A sum of squares for a compass model in a field on a star with three arms

Each site has a spin ½ with Pauli matrices X, Y, Z, and a string is a product of these. Enclose the lowest eigenvalue E₀ of
  (a) H = Z₁Z₂ + Y₁Y₃ + X₁X₄ − Z₁ − 2Z₂ − 2Z₃ − 2Z₄
  (b) H = −3X₁X₂ − 2Z₁Z₃ − Y₁Y₄ − X₁ − X₂ − X₃ − X₄
  (c) H = 3Z₁Z₂ − X₁X₃ + 3Y₁Y₄ − Y₁ − 2Y₂ − Y₃ − 2Y₄

Bounds are rounded outwards (lower ones down, upper ones up). Unless stated otherwise, percentages come from the rounded numbers as printed.

(a) Giving each term its own lowest eigenvalue, E₀ ≥ −10. The aim is to write the energy as a constant plus squares A†A, whose means cannot be negative. In A†A, two strings with real coefficients leave a cross term only if they commute, and a relative factor i reverses that. Take
  A₁ = 1 + Z₁Z₂ − Z₁ − Z₂
    A₁² = 4 + 4Z₁Z₂ − 4Z₁ − 4Z₂
  A₂ = 4 + 9Y₁Y₃ − 8iY₁X₃
    A₂†A₂ = 161 + 72Y₁Y₃ − 144Z₃
  A₃ = 4X₁ + 9X₄ + 8iY₄
    A₃†A₃ = 161 + 72X₁X₄ − 144Z₄
Let W = 18A₁² + A₂†A₂ + A₃†A₃, and compare it with the energy term by term:
operator | coefficient in W | in 72H
Z₁Z₂ | 18·4 = 72 | 72
Y₁Y₃ | 72 | 72
X₁X₄ | 72 | 72
Z₁ | 18·(−4) = −72 | −72
Z₂ | 18·(−4) = −72 | −144
Z₃ | −144 | −144
Z₄ | −144 | −144
1 | 18·4 + 161 + 161 = 394 | 0
So 72H = W − 394 − 72Z₂. As ⟨W⟩ ≥ 0 and no string's mean exceeds 1 in size, E₀ ≥ (−394 − 72)/72 = −233/36 ≥ −6.4723.

For an upper bound, take these blocks side by side (unnormalized, with Z = 1 on ↑):
  5|↑↑↑⟩ + |↑↑↓⟩ − 5|↓↑↑⟩ + |↓↑↓⟩ on sites 1, 2 and 3, with ⟨X₁⟩ = −12/13, ⟨Z₁⟩ = ⟨Z₁Z₂⟩ = 0, ⟨Z₂⟩ = 1, ⟨Z₃⟩ = 12/13, ⟨Y₁Y₃⟩ = −5/13
  4|↑⟩ + |↓⟩ on site 4, with ⟨X₄⟩ = 8/17, ⟨Z₄⟩ = 15/17
A term's mean is the product of its parts' means in the blocks. This gives ⟨H⟩ = −5/13 + (−12/13)·(8/17) − 2 − 2·(12/13) − 2·(15/17) = −1421/221 ≤ −6.4298.

Hence −6.4723 ≤ E₀ ≤ −6.4298, a gap of 0.66% of the trial energy's depth below the spectrum's mean (at 0). Numerically (uncertified) E₀ ≈ −6.4495, so the lower bound has 54% of the slack. Of the unrounded lower bound's slack in the ground state, in shares rounded to add up, the squares in turn hold 0%, 50%, 50%, and the leftover terms 0%.

(b) Term by term, E₀ ≥ −10. Take
  A₁ = 1 − X₄
    A₁² = 2 − 2X₄
  A₂ = 1 − 2Z₁Z₃ + 2iZ₁Y₃
    A₂†A₂ = 9 − 4Z₁Z₃ − 8X₃
  A₃ = 9 − 6X₁X₂ − 3Z₁Z₃ − 2Y₁Y₄ − 2X₁
    A₃² = 134 − 108X₁X₂ − 54Z₁Z₃ − 36Y₁Y₄ − 36X₁ + 24X₂
Let W = 36A₁² + 9A₂†A₂ + 2A₃²:
operator | in W | in 72H
X₁X₂ | 2·(−108) = −216 | −216
Z₁Z₃ | 9·(−4) + 2·(−54) = −144 | −144
Y₁Y₄ | 2·(−36) = −72 | −72
X₁ | 2·(−36) = −72 | −72
X₂ | 2·24 = 48 | −72
X₃ | 9·(−8) = −72 | −72
X₄ | 36·(−2) = −72 | −72
1 | 36·2 + 9·9 + 2·134 = 421 | 0
So 72H = W − 421 − 120X₂. Thus E₀ ≥ (−421 − 120)/72 = −541/72 ≥ −7.5139.

For an upper bound, start from the state with X₁ = X₂ = X₃ = X₄ = 1. With c = cos θ and s = sin θ, U = exp(iθG/2) has U†PU = cP + i·sPG if P anticommutes with G. Apply U in turn for
  G = Z₁Y₃, c₁ = 12/13, s₁ = 5/13
  G = Z₁X₂Y₄, c₂ = 40/41, s₂ = −9/41
Only products of the fixed strings have nonzero means in the starting state, so ⟨X₁X₂⟩ = ⟨X₁⟩ = c₁c₂ = 480/533, ⟨Z₁Z₃⟩ = s₁ = 5/13, ⟨Y₁Y₄⟩ = −c₁s₂ = 108/533, ⟨X₂⟩ = 1, ⟨X₃⟩ = c₁ = 12/13, ⟨X₄⟩ = c₂ = 40/41. This gives ⟨H⟩ = −3·(480/533) − 2·(5/13) − 108/533 − 480/533 − 1 − 12/13 − 40/41 = −3983/533 ≤ −7.4727.

Hence −7.5139 ≤ E₀ ≤ −7.4727, a gap of 0.55% of the trial energy's depth below the spectrum's mean (at 0). Numerically E₀ ≈ −7.4772, so the lower bound has 89% of the slack. The squares hold 48%, 33%, 19%, and the leftover terms 0%.

(c) Term by term, E₀ ≥ −13. Take
  A₁ = 2 − 2Y₃ − iX₁Z₃
    A₁†A₁ = 9 − 8Y₃ − 4X₁X₃
  A₂ = 5 + 3Z₁Z₂ − X₁X₃ + 4Y₁Y₄
    A₂² = 51 + 30Z₁Z₂ − 10X₁X₃ + 40Y₁Y₄
  A₃ = 1 + Y₁Y₄ − Y₁ − Y₄
    A₃² = 4 + 4Y₁Y₄ − 4Y₁ − 4Y₄
  A₄ = 5 + 3Z₁Z₂ − 4Y₂
    A₄² = 50 + 30Z₁Z₂ − 40Y₂
Let W = 5A₁†A₁ + 2A₂² + 10A₃² + 2A₄²:
operator | in W | in 40H
Z₁Z₂ | 2·30 + 2·30 = 120 | 120
X₁X₃ | 5·(−4) + 2·(−10) = −40 | −40
Y₁Y₄ | 2·40 + 10·4 = 120 | 120
Y₁ | 10·(−4) = −40 | −40
Y₂ | 2·(−40) = −80 | −80
Y₃ | 5·(−8) = −40 | −40
Y₄ | 10·(−4) = −40 | −80
1 | 5·9 + 2·51 + 10·4 + 2·50 = 287 | 0
So 40H = W − 287 − 40Y₄. Thus E₀ ≥ (−287 − 40)/40 = −8.175.

For an upper bound, start from the state with Y₁ = −1, Y₂ = Y₃ = Y₄ = 1. Apply U in turn for
  G = Z₁X₂, c₁ = 4/5, s₁ = 3/5
  G = Z₁X₃Y₄, c₂ = 24/25, s₂ = −7/25
Then ⟨Z₁Z₂⟩ = −s₁ = −3/5, ⟨X₁X₃⟩ = −c₁s₂ = 28/125, ⟨Y₁Y₄⟩ = ⟨Y₁⟩ = −c₁c₂ = −96/125, ⟨Y₂⟩ = c₁ = 4/5, ⟨Y₃⟩ = c₂ = 24/25, ⟨Y₄⟩ = 1. This gives ⟨H⟩ = 3·(−3/5) − 28/125 + 3·(−96/125) + 96/125 − 2·(4/5) − 24/25 − 2 = −8.12.

Hence −8.175 ≤ E₀ ≤ −8.12, a gap of 0.68% of the trial energy's depth below the spectrum's mean (at 0). Numerically E₀ ≈ −8.1278, so the lower bound has 86% of the slack. The squares hold 81%, 10%, 0%, 9%, and the leftover terms 0%.